Glauber dynamics of the Ising ferromagnet in a field on the diamond chain

Every site of the diamond chain (each hub site has 4 slanted bonds; each side site has 2 slanted bonds and 1 vertical bond) has a spin + or −. A configuration's weight has a factor 3/2 per bond with equal spins and 3 per +. At rate 1 each site is redrawn given the rest. Bound the generator's least nonzero decay rate Δ, for all large periodic systems whose length is a multiple of 6 cells.

All bounds and ranges are rounded outwards (lower limits down, upper ones up). The percentage width comes from the printed bounds.

Dobrushin's bound. A one-site difference between two coupled copies heals at rate 1. It spreads to a neighbour no faster than its influence, the total variation by which it changes that neighbour's law. So Δ ≥ 1 − Σ influence. Throughout, outside neighbours are treated as independent, even if shared or adjacent, which only adds cases. A site's law, as one neighbour (the partner) changes, with one row for each value of its odds:
other neighbours | odds +:− without the partner | P(+) if the partner is +, − | influence
hub site, slanted bond:
slanted +++ | 81:8 | 243/259, 27/31 | 540/8029
slanted ++− | 9:2 | 27/31, 3/4 | 15/124
slanted +−− | 2:1 | 3/4, 4/7 | 5/28
slanted −−− | 8:9 | 4/7, 16/43 | 60/301
side site, slanted bond:
slanted +, vertical + | 27:4 | 81/89, 9/11 | 90/979
slanted +, vertical − | 3:1 | 9/11, 2/3 | 5/33
slanted −, vertical − | 4:3 | 2/3, 8/17 | 10/51
side site, vertical bond:
slanted ++ | 27:4 | 81/89, 9/11 | 90/979
slanted +− | 3:1 | 9/11, 2/3 | 5/33
slanted −− | 4:3 | 2/3, 8/17 | 10/51
Here weighting hub and side sites 7:6 multiplies each term by the neighbour's weight over the site's, and 1 − max((24/7)·10/51, (7/3)·60/301 + 1·10/51) gives Δ ≥ 39/119.

Pairs. Minus the generator is a sum H of projectors hₓ = 1 − (conditional average over site x), which commute unless adjacent, so H² ≥ H + Σ{h,h′} over bonds. Also {h,h′} ≥ −c(th + h′/t) for any t > 0, with c the two sites' maximal correlation given the rest. The largest distinct values:
bond | their odds without each other | joint weights | c²
slanted | 2:1, 3:1 | [[18,4], [6,3]] | 30²/(22·9·24·7) = 25/924
slanted | 2:1, 4:3 | [[24,12], [8,9]] | 120²/(36·17·32·21) = 25/714
slanted | 8:9, 3:1 | [[72,16], [54,27]] | 1080²/(88·81·126·43) = 0.0302
slanted | 8:9, 4:3 | [[32,16], [24,27]] | 480²/(48·51·56·43) = 0.0391
vertical | 27:4, 4:3 | [[162,81], [16,18]] | 1620²/(243·34·178·99) = 300/16643
vertical | 3:1, 3:1 | [[9,2], [2,1]] | 5²/(11·3·11·3) = 25/1089
vertical | 3:1, 4:3 | [[36,18], [8,9]] | 180²/(54·17·44·27) = 50/1683
vertical | 4:3, 4:3 | [[16,8], [8,9]] | 80²/(24·17·24·17) = 100/2601
So c ≤ 0.1978 on slanted bonds and 10/51 on vertical bonds. Then weighting hub and side sites 6:5 multiplies each term by the neighbour's weight over the site's, and 1 − max((10/3)·0.1978, (12/5)·0.1978 + 1·10/51) gives Δ ≥ 0.329.

The coefficient of h may depend on the other sites, which h leaves alone. An exact check shows {h,h′} + ah + a′h′ ≥ 0 with these a, listed by the site's odds without its partner, for partner +, −:
hub site, slanted bond: 81:8 → 0.12, −0.02; 9:2 → 0.16, 0.01; 2:1 → 0.23, 0.06; 8:9 → 0.3, 0.12
side site, slanted bond: 27:4 → 0.16, 0.02; 3:1 → 0.23, 0.07; 4:3 → 0.35, 0.17
side site, vertical bond: 27:4 → 0.14, 0.01; 3:1 → 0.21, 0.04; 4:3 → 0.32, 0.12
Over its bonds, a site's a add up, for example, to −0.02 + 3·0.16 = 0.46 amid slanted +++− (hub); 2·0.01 + 2·0.23 = 0.48 amid slanted ++−− (hub); 3·0.06 + 0.3 = 0.48 amid slanted +−−− (hub); 2·0.23 + 0.01 = 0.47 amid slanted ++, vertical − (side); 0.02 + 0.23 + 0.21 = 0.46 amid slanted +−, vertical + (side); 0.07 + 0.35 + 0.04 = 0.46 amid slanted +−, vertical − (side); 2·0.07 + 0.32 = 0.46 amid slanted −−, vertical + (side). The largest possible sum is 0.48, so Δ ≥ 0.52.

Clusters. A semidefinite program shares the products in H² among the bonds and the connected sets of k sites, so that each set's Σb{h,h′} + Σah is ≥ 0 for every boundary. Then Δ ≥ 1 − Σa, summed over the sets that contain a site.
k | shapes | boundary cases | Δ ≥ (each a constant) | Δ ≥ (each a depends on the neighbours) | unknowns in the latter | seconds
2 | 2 | 18 | 0.334 | 0.551 | 20 | 0.02
3 | 3 | 65 | 0.409 | 0.596 | 72 | 0.09
4 | 3 | 114 | 0.491 | 0.625 | 108 | 0.7
5 | 5 | 288 | 0.524 | 0.638 | 183 | 12
Without the positive products of non-neighbours, k = 5 gives 0.592.

Upper bound. Δ ≤ ⟨H²⟩/⟨H⟩ for any test function. Take Σεₓuₓ, with u = 1, −1 on +, − and ε of one sign, of size 4:3 on hub and side sites. With dₓ = hₓuₓ, the ratio is 1 + 2Σ_bonds Re(ε*ε′)⟨dd′⟩/Σ_sites |ε|²⟨d²⟩. Each average lies between its extremes over all boundary conditions of a surrounding patch:
patch | ⟨d²⟩ hub | ⟨d²⟩ side | ⟨dd′⟩ slanted | ⟨dd′⟩ vertical | Δ ≤
6 sites (0.01 s) | 0.339 to 0.419 | 0.407 to 0.486 | −0.0523 to −0.037 | −0.0626 to −0.0446 | 0.719
10 sites (0.02 s) | 0.346 to 0.356 | 0.415 to 0.419 | −0.0401 to −0.0383 | −0.0472 to −0.0463 | 0.660
14 sites (0.03 s) | 0.347 to 0.3477 | 0.4153 to 0.4158 | −0.0387 to −0.0384 | −0.0465 to −0.0464 | 0.654
20 sites (0.8 s) | 0.34713 to 0.34715 | 0.41536 to 0.41538 | −0.038519 to −0.038515 | −0.046415 to −0.046411 | 0.653
Per cell, the last is 1 + (−96·0.038515 − 18·0.046411)/(16·0.34715 + 18·0.41538). So 0.638 ≤ Δ ≤ 0.653, a width of 2.3% of the upper bound.